A sum of squares for an Anderson impurity model on an open chain of six sites

The operator cᵢσ removes an electron of spin σ, with nᵢσ = c†ᵢσcᵢσ and nᵢ = nᵢ↑ + nᵢ↓. Summing over both spins, over all sites and over the bonds 1–2, 2–3, 3–4, 4–5, 5–6, H = −Σ t(c†ᵢσcⱼσ + h.c.) + Σ U nᵢ↑nᵢ↓ + Σ ε nᵢ. There are N particles. Enclose the lowest eigenvalue E₀ for
  t = 2 on 3–4 and 3 elsewhere; U = 8 on site 1 and 0 elsewhere; ε = −2 on site 1 and 0 elsewhere; N = 6

Bounds are rounded outwards (lower ones down, upper ones up). Percentages come from the rounded numbers as printed.

The aim is to write the energy as a constant plus squares A†A, whose means cannot be negative. H is unchanged by complex conjugation and ↑ ↔ ↓. Average the ground state over the group that these generate, and write ≃ between operators that then have equal means. Then H ≃ −4n₁↑ − 12c†₁↑c₂↑ − 12c†₂↑c₃↑ − 8c†₃↑c₄↑ − 12c†₄↑c₅↑ − 12c†₅↑c₆↑ + 8n₁↑n₁↓. Take
  A₁ = 2c₄↑ − 3c₅↑ + 2c₆↑
    A₁†A₁ = 4n₄↑ + 9n₅↑ + 4n₆↑ − (6c†₄↑c₅↑ − 4c†₄↑c₆↑ + 6c†₅↑c₆↑ + h.c.) ≃ 4n₄↑ + 9n₅↑ + 4n₆↑ − 12c†₄↑c₅↑ + 8c†₄↑c₆↑ − 12c†₅↑c₆↑
  A₂ = 2c₁↑ − 9c₂↑ + 10c₃↑ − 6c₄↑
    A₂†A₂ = 4n₁↑ + 81n₂↑ + 100n₃↑ + 36n₄↑ − (18c†₁↑c₂↑ − 20c†₁↑c₃↑ + 12c†₁↑c₄↑ + 90c†₂↑c₃↑ − 54c†₂↑c₄↑ + 60c†₃↑c₄↑ + h.c.) ≃ 4n₁↑ + 81n₂↑ + 100n₃↑ + 36n₄↑ − 36c†₁↑c₂↑ + 40c†₁↑c₃↑ − 24c†₁↑c₄↑ − 180c†₂↑c₃↑ + 108c†₂↑c₄↑ − 120c†₃↑c₄↑
  A₃ = 2c†₄↑ + 3c†₅↑ + 2c†₆↑
    A₃†A₃ = 17 − 4n₄↑ − 9n₅↑ − 4n₆↑ − (6c†₄↑c₅↑ + 4c†₄↑c₆↑ + 6c†₅↑c₆↑ + h.c.) ≃ 17 − 4n₄↑ − 9n₅↑ − 4n₆↑ − 12c†₄↑c₅↑ − 8c†₄↑c₆↑ − 12c†₅↑c₆↑
  A₄ = 5c†₁↑ + 4c†₂↑ − 3n₁↓c†₁↑
    A₄†A₄ = 41 − 25n₁↑ − 21n₁↓ − 16n₂↑ + 21n₁↑n₁↓ − (20c†₁↑c₂↑ − 12n₁↓c†₁↑c₂↑ + h.c.) ≃ 41 − 46n₁↑ − 16n₂↑ − 40c†₁↑c₂↑ + 21n₁↑n₁↓ + 24n₁↑c†₁↓c₂↓
  A₅ = 2c†₁↑ + 9c†₂↑ + 10c†₃↑ + 6c†₄↑
    A₅†A₅ = 221 − 4n₁↑ − 81n₂↑ − 100n₃↑ − 36n₄↑ − (18c†₁↑c₂↑ + 20c†₁↑c₃↑ + 12c†₁↑c₄↑ + 90c†₂↑c₃↑ + 54c†₂↑c₄↑ + 60c†₃↑c₄↑ + h.c.) ≃ 221 − 4n₁↑ − 81n₂↑ − 100n₃↑ − 36n₄↑ − 36c†₁↑c₂↑ − 40c†₁↑c₃↑ − 24c†₁↑c₄↑ − 180c†₂↑c₃↑ − 108c†₂↑c₄↑ − 120c†₃↑c₄↑
  A₆ = 4n₁↓ − 4c†₁↓c₂↓ + 3n₁↑n₁↓
    A₆†A₆ = 16n₁↓ + 16n₂↓ + 33n₁↑n₁↓ − 16n₁↓n₂↓ − (16c†₁↓c₂↓ + 12n₁↑c†₁↓c₂↓ + h.c.) ≃ 16n₁↑ + 16n₂↑ − 32c†₁↑c₂↑ + 33n₁↑n₁↓ − 16n₁↑n₂↑ − 24n₁↑c†₁↓c₂↓
Let W = 15A₁†A₁ + A₂†A₂ + 15A₃†A₃ + 4A₄†A₄ + A₅†A₅ + 4A₆†A₆, and compare it with the energy term by term:
operator | coefficient in W | in 30H
c†₁↑c₂↑ | −36 + 4·(−40) − 36 + 4·(−32) = −360 | −360
c†₂↑c₃↑ | −180 − 180 = −360 | −360
c†₃↑c₄↑ | −120 − 120 = −240 | −240
c†₄↑c₅↑ | 15·(−12) + 15·(−12) = −360 | −360
c†₅↑c₆↑ | 15·(−12) + 15·(−12) = −360 | −360
n₁↑n₁↓ | 4·21 + 4·33 = 216 | 240
n₁↑ | 4 + 4·(−46) − 4 + 4·16 = −120 | −120
n₄↑ | 15·4 + 36 + 15·(−4) − 36 = 0 | 0
c†₄↑c₆↑ | 15·8 + 15·(−8) = 0 | 0
n₅↑ | 15·9 + 15·(−9) = 0 | 0
n₆↑ | 15·4 + 15·(−4) = 0 | 0
c†₁↑c₃↑ | 40 − 40 = 0 | 0
c†₁↑c₄↑ | −24 − 24 = −48 | 0
n₂↑ | 81 + 4·(−16) − 81 + 4·16 = 0 | 0
c†₂↑c₄↑ | 108 − 108 = 0 | 0
n₃↑ | 100 − 100 = 0 | 0
n₁↑c†₁↓c₂↓ | 4·24 + 4·(−24) = 0 | 0
n₁↑n₂↑ | 4·(−16) = −64 | 0
1 | 15·17 + 4·41 + 221 = 640 | 0
So 30H ≃ W − 640 + 48c†₁↑c₄↑ + 24n₁↑n₁↓ + 64n₁↑n₂↑. As ⟨W⟩ ≥ 0 and products of n's have means in [0, 1] and the other terms in [−½, ½], E₀ ≥ (−640 − 24)/30 = −332/15 ≥ −22.1334.

For an upper bound, take the product (unnormalized; a ket lists its sites' occupations 0, ↑, ↓ or 2, and its own creation operators stand in the order of those sites, ↑ before ↓):
  |2↑0⟩ + 2|20↑⟩ − 4|↑20⟩ − 3|↑↑↓⟩ + 5|↑↓↑⟩ − 4|↑02⟩ − 2|↓↑↑⟩ + 3|02↑⟩ − 2|0↑2⟩ on sites 1, 2 and 3, with ⟨c†₁↑c₂↑⟩ = 27/88, ⟨c†₁↓c₂↓⟩ = 5/22, ⟨c†₂↑c₃↑⟩ = 17/44, ⟨c†₂↓c₃↓⟩ = 19/44, ⟨n₁↑n₁↓⟩ = 5/88, ⟨n₁↑⟩ = 71/88, ⟨n₁↓⟩ = 9/88
  2|2↑0⟩ + 3|20↑⟩ − 3|↑20⟩ − 2|↑↑↓⟩ + 4|↑↓↑⟩ − 3|↑02⟩ − 2|↓↑↑⟩ + 3|02↑⟩ − 2|0↑2⟩ on sites 4, 5 and 6, with ⟨c†₄↑c₅↑⟩ = ⟨c†₄↓c₅↓⟩ = ⟨c†₅↑c₆↑⟩ = ⟨c†₅↓c₆↓⟩ = 6/17
The blocks are created one after another. Between two of them, hopping has mean 0, and densities are independent. This gives −6·(27/88) − 6·(5/22) − 6·(17/44) − 6·(19/44) − 24·(6/17) = −12405/748 from the hopping, 8·(5/88) = 5/11 from the interaction and −2·(71/88) − 2·(9/88) = −20/11 from the site terms. So ⟨H⟩ ≤ −17.9478.

Hence −22.1334 ≤ E₀ ≤ −17.9478, a gap of 25% of the energy that the trial state gains by hopping (16.584). Numerically (uncertified) E₀ ≈ −20.0783, so the upper bound has 51% of the slack.